Proving the ground-state spin of an eight-site piece of the triangular lattice as a hopping varies

The sites, with one orbital each, lie on a triangular grid:

 1   2   3   4   5   6
   7           8

The nine nearest-neighbour bonds are 1–2–3–4–5–6, 1–7, 2–7, 4–8 and 5–8. The Hamiltonian is H = −t Σ hᵢⱼ + Σ εᵢnᵢ + U Σ nᵢ↑nᵢ↓, where hᵢⱼ = Σσ (c†ᵢσ cⱼσ + h.c.) hops along a bond. Here t = 1 and U = 12, so energies are in units of t. The site energy εᵢ is 1 on sites 1 and 7, and 0 elsewhere.

Let H(λ) be this Hamiltonian with the hopping on 1–7 multiplied by λ. E(S) is the finite model's lowest energy with 10 electrons and total spin S. Which spin is lowest at each point of 1.2 ≤ λ ≤ 2.4?

Lower bounds are rounded down, intervals where the spin is proved are rounded inwards, and those that contain a crossing outwards. Percentages come from the printed intervals.

Values on a grid prove nothing in between, but each E is a minimum of functions linear in λ, and so is concave. It therefore lies above the chord through any two lower bounds, between their points, and below the straight line ⟨H(λ)⟩ of any one trial state, whose slope is that state's hopping energy on the scaled bonds per unit λ. The lower bounds below come from verified Cholesky factorizations (the numbers of multiplets are 1176 for S = 0 and 1512 for S = 1; 5.8 s in all), and the lines from the lowest state at each point, rounded upwards.

λ | E(0) ≥ | line above E(0) | E(1) ≥ | line above E(1) | other spins ≥
1.2 | 21.3331 | 21.7679 − 0.3622λ | 21.2398 | 21.6906 − 0.3756λ | 21.4667
1.8 | 20.9759 | 22.6719 − 0.9421λ | 20.9721 | 21.9035 − 0.5173λ | 21.2000
1.84 | 20.9378 | 22.7088 − 0.9624λ | 20.9513 | 21.9205 − 0.5267λ | 21.1792
2.4 | 20.3279 | 23.2141 − 1.2025λ | 20.4501 | 23.3491 − 1.2078λ | 20.7256

The lines above E(1) from λ = 1.2 and 1.8 meet at λ ≈ 1.5025, at a height of 21.1263. The nearest rival chord, under E(0), is at 21.1530 there and clears both ends too, so S = 1 on that whole interval. Between λ = 1.8 and 1.84, the chord under E(0) minus the line 21.9035 − 0.5173λ above E(1) goes from 0.00354 to −0.013868, which gives S = 1 from 1.8 up to 1.8081. Between λ = 1.84 and 1.8, the chord under E(1) minus the line 22.7088 − 0.9624λ above E(0) goes from 0.013316 to −0.00438, which gives S = 0 from 1.84 down to 1.810. The points were chosen one at a time, each near the middle of a long stretch that was still open. Using every interval's chords and the lines from its two ends, they decide this much:

point added | proved | share of the range left open
1.2 and 2.4 | S = 1 on (1.2, 1.4); S = 0 on (2.18, 2.4) | 65%
1.8 | S = 1 on (1.2, 1.806); S = 0 on (1.856, 2.4) | 4.2%
1.84 | S = 1 on (1.2, 1.8081); S = 0 on (1.8096, 2.4) | 0.13%

The triplet and the singlet cross somewhere in 1.8081 ≤ λ ≤ 1.8096. At λ = 1.8 their lines' slopes are −0.5173 and −0.9421, so raising λ favours the singlet.